An acceptor in a spherical valence band without spin–orbit coupling

The Luttinger parameters are γ₁ = 1 and γ₂ = γ₃ = 0.4. With spin-1 matrices J, in effective atomic units, H = 1.3p² − 1.2(p·J)² − 1/r. Enclose E, the lowest level with total angular momentum F = 2 and odd parity, in the 3D continuum.

Bounds are rounded outwards (lower ones down, upper ones up), and each ε up to which W ≥ 0 is proved is rounded down. Gaps and percentages come from the printed numbers.

The bands' inverse masses are 0.2 and 2.6. The kinetic energy is ½p·Gp for a 9×9 matrix G, whose symmetric choice has eigenvalues −1 (×3), 1.4 (×5) and 5. The momenta commute, so 1.2iε_abc J_c can be added to G_ab for free, which makes them 0.2 (×8) and 7.4.

The kinetic energy is at least 0.1p², and the sector's lowest Coulomb level has n = 2, so E ≥ −1/(2·0.2·2²) ≥ −0.6250. From above, the trial function r e^(−λr) with nℓ = 2p has ⟨H⟩ = 0.58λ² − 0.5λ, and λ = 0.43 gives E ≤ −0.1077.

To prove E ≥ ε, show that H − ε has no negative eigenvalue. For a share t of the kinetic energy, write H − ε = [t(p² + λ²)/2 − 1/r] + W. The bracket is diagonal in the Sturmians, which are Coulomb functions with the common exponent λ and ⟨1/r⟩ = 1. Its entries are tλn − 1, with n = radial nodes + ℓ + 1, so only the first few are negative. W is a sum of squares ‖Xψ‖². Projecting each Xψ on a few Sturmians can only lower it, and leaves a finite matrix (Bazley–Fox).

Take t = 0.19, λ = 2.1 and ε = −0.419, so that W = ½p·(G − 0.19)p + 0.00005. Drop the last term, which is positive. Let c₁ to c₈ be ψ's coefficients on (nℓ) = 2p, 3p, 4p, 4f, 5p, 5f, 6p, 6f. The bracket is nonnegative on all others, and on these it gives
  −0.202c₁² + 0.197c₂² + 0.596c₃² + 0.596c₄² + 0.995c₅² + 0.995c₆² + 1.394c₇² + 1.394c₈².
Projected on n ≤ 5, the term in p·(G − t)p adds
  2.001(c₁ + 0.4547c₂ − 0.1146c₃ + 1.703c₄ − 0.2026c₅ + 0.7527c₆ − 0.1072c₇ + 0.3193c₈)²
  + 2.316(c₂ + 0.4434c₃ − 0.1173c₄ − 0.4455c₅ + 1.655c₆ − 0.2357c₇ + 0.7023c₈)²
  + 2.142(c₃ − 0.2645c₄ + 0.003880c₅ − 0.001539c₆ − 0.5316c₇ + 1.584c₈)²
  + 0.1020(c₄ + 0.2786c₆ − 0.03531c₈)²
  + 0.01956(c₅ − 0.3968c₆ + (2√7/7)c₇ − 0.8417c₈)²
  + 0.09252(c₆ + (√2/3)c₈)²
  + 0.005250(c₇)²
  + 0.07031(c₈)².
The sum has the diagonal 1.80, 2.93, 3.22, 6.68, 1.56, 8.58, 2.17, 8.22. Eliminating c₈ down to c₁ gives the pivots 8.22, 1.54, 7.30, 1.08, 6.05, 1.01, 0.513, 0.0054. With no negative pivots, E ≥ −0.419.

Now every square is projected on n ≤ N + 1. The upper bound is Rayleigh–Ritz's on n ≤ N, with its own λ, and both are checked in interval arithmetic.
N | functions | λ | t | lower | upper | gap/binding | seconds, given λ
2 | 1 | 2.1 | 0.193 | −0.429 | −0.10 | 0.80 | 0.07
3 | 2 | 2 | 0.198 | −0.425 | −0.10 | 0.79 | 0.05
4 | 4 | 2 | 0.198 | −0.4151 | −0.4049 | 0.025 | 0.06
6 | 8 | 2 | 0.198 | −0.41383 | −0.4120 | 0.0044 | 0.04
8 | 12 | 2 | 0.198 | −0.41358 | −0.41312 | 0.0011 | 0.05
11 | 18 | 2 | 0.198 | −0.413487 | −0.413394 | 2.2e-4 | 0.04
15 | 26 | 2 | 0.198 | −0.4134578 | −0.4134407 | 4.1e-5 | 0.05
21 | 38 | 2 | 0.198 | −0.4134501 | −0.41344729 | 6.8e-6 | 0.05
29 | 54 | 2 | 0.198 | −0.41344836 | −0.41344779 | 1.4e-6 | 0.09
41 | 78 | 2 | 0.198 | −0.41344796 | −0.41344785 | 2.7e-7 | 0.1
The binding energy obeys 0.41344785 ≤ −E ≤ 0.41344796, and relative gaps use its lower end. The earlier lower bounds fall short of the best upper one by 51% (heaviest mass) and 1.3% (the worked projection).

At N = 15 and λ = 2, a small t leaves more Sturmians with tλn < 1, and a large t makes W ≥ 0 fail sooner:
t | 1/(tλ) | W ≥ 0 is proved up to ε = | lower
0.02 | 25.0 | −0.0400 | none found
0.05 | 10.0 | −0.1000 | −0.413548
0.1 | 5.00 | −0.2000 | −0.413504
0.19 | 2.63 | −0.3800 | −0.413461
0.198 | 2.53 | −0.3960 | −0.4134578

The best Ritz function's moments (uncertified), with the first trial's in brackets, are ⟨1/r⟩ ≈ 0.827 (0.215), ⟨r⟩ ≈ 1.61 (5.81) and ⟨p²⟩ ≈ 3.99 (0.185). The weights of ℓ = 1 and 3 are 0.6725 and 0.3275.

Other levels, bounded the same way:
sector | level | lower | upper | level − E ≥ | ≤
F = 1, even | 1 | −1.61424 | −1.61419 | −1.20080 | −1.20074
F = 3, even | 1 | −0.19435 | −0.19434 | 0.21909 | 0.21911

Varying a factor on γ₂ and γ₃:
factor | binding at least | at most
0.3 | 0.13376 | 0.13378
0.6 | 0.17431 | 0.17433
0.9 | 0.30095 | 0.30096
1 | 0.41344 | 0.41345